Onsager's bound for 12 line charges in an anisotropic harmonic trap

12 classical line charges (or point vortices) move in a plane: 6 of kind A (charge q = 1) and 6 of kind B (charge q = 2). A pair at distance r has the energy −qq′ ln r, and the trap gives each particle q(x² + 6y²)/2. Enclose the lowest energy E₀.

Bounds are rounded outwards (lower ones down, upper ones up). Gaps come from the printed bounds.

Onsager's idea is to smear each charge over a disc of radius a. By Newton's theorem that can only lower the repulsions, and it adds the self-energy q²(1/8 − ½ ln a). The result is a charged fluid, whose energy is convex in its density, so it can't lie below the fluid's equilibrium.

The fluid. A uniform ellipse with charge Q = 18 and semi-axes X, Y has the inner field 2Q(x/X, y/Y)/(X + Y). To cancel the trap it needs X(X + Y) = 36 and Y(X + Y) = 6. So (X + Y)² = 42, X = 5.5549 and Y = 0.9258. Its energy is Q²[3/8 − ½ ln((X + Y)/2)] = 324[3/8 − ¼ ln(21/2)] = −68.9614.

Smearing also raises a particle's trap energy by (7/8)qa². The two costs are least at a² = (2/7)q, when the disc has the fluid's density, and then total q²(3/8 − ½ ln a). The table uses the unrounded a.
kind | a | cost each | cost in all
A | 0.5345 | 0.688191 | 4.1291
B | 0.7559 | 2.059616 | 12.3577
Subtracting 16.4868 gives E₀ ≥ −85.449.

The best of 300 numerical descents gives −85.449 ≤ E₀ ≤ −85.096. Smearing adds 2.143 to each of its second moments Σqx², which the table compares with the fluid's.
axis | fluid's edge | farthest particle | fluid's moment | crystal's | smeared crystal's
x | 5.55 | 4.88 | 138.9 | 136.8 | 138.9
y | 0.93 | 0.63 | 3.857 | 1.700 | 3.843

Overlapping discs account for 7.7% of the gap (uncertified, from unrounded values): 1 AA pair within 1.07, the closest at 1.02 (under 0.1%); 10 AB pairs within 1.29, the closest at 1.06 (4.6%) and 3 BB pairs within 1.51, the closest at 1.25 (3.1%). The rest is the smeared crystal's energy above the fluid's. Relative to Σq² = 30, the gap is 1.2%. Other shapes, each at its best size, do no better:
smearing | lower bound | gap
hollow rings | −86.90 | 6.0%
Gaussian clouds | −86.028 | 3.1%
discs of one radius, 0.69 | −85.776 | 2.3%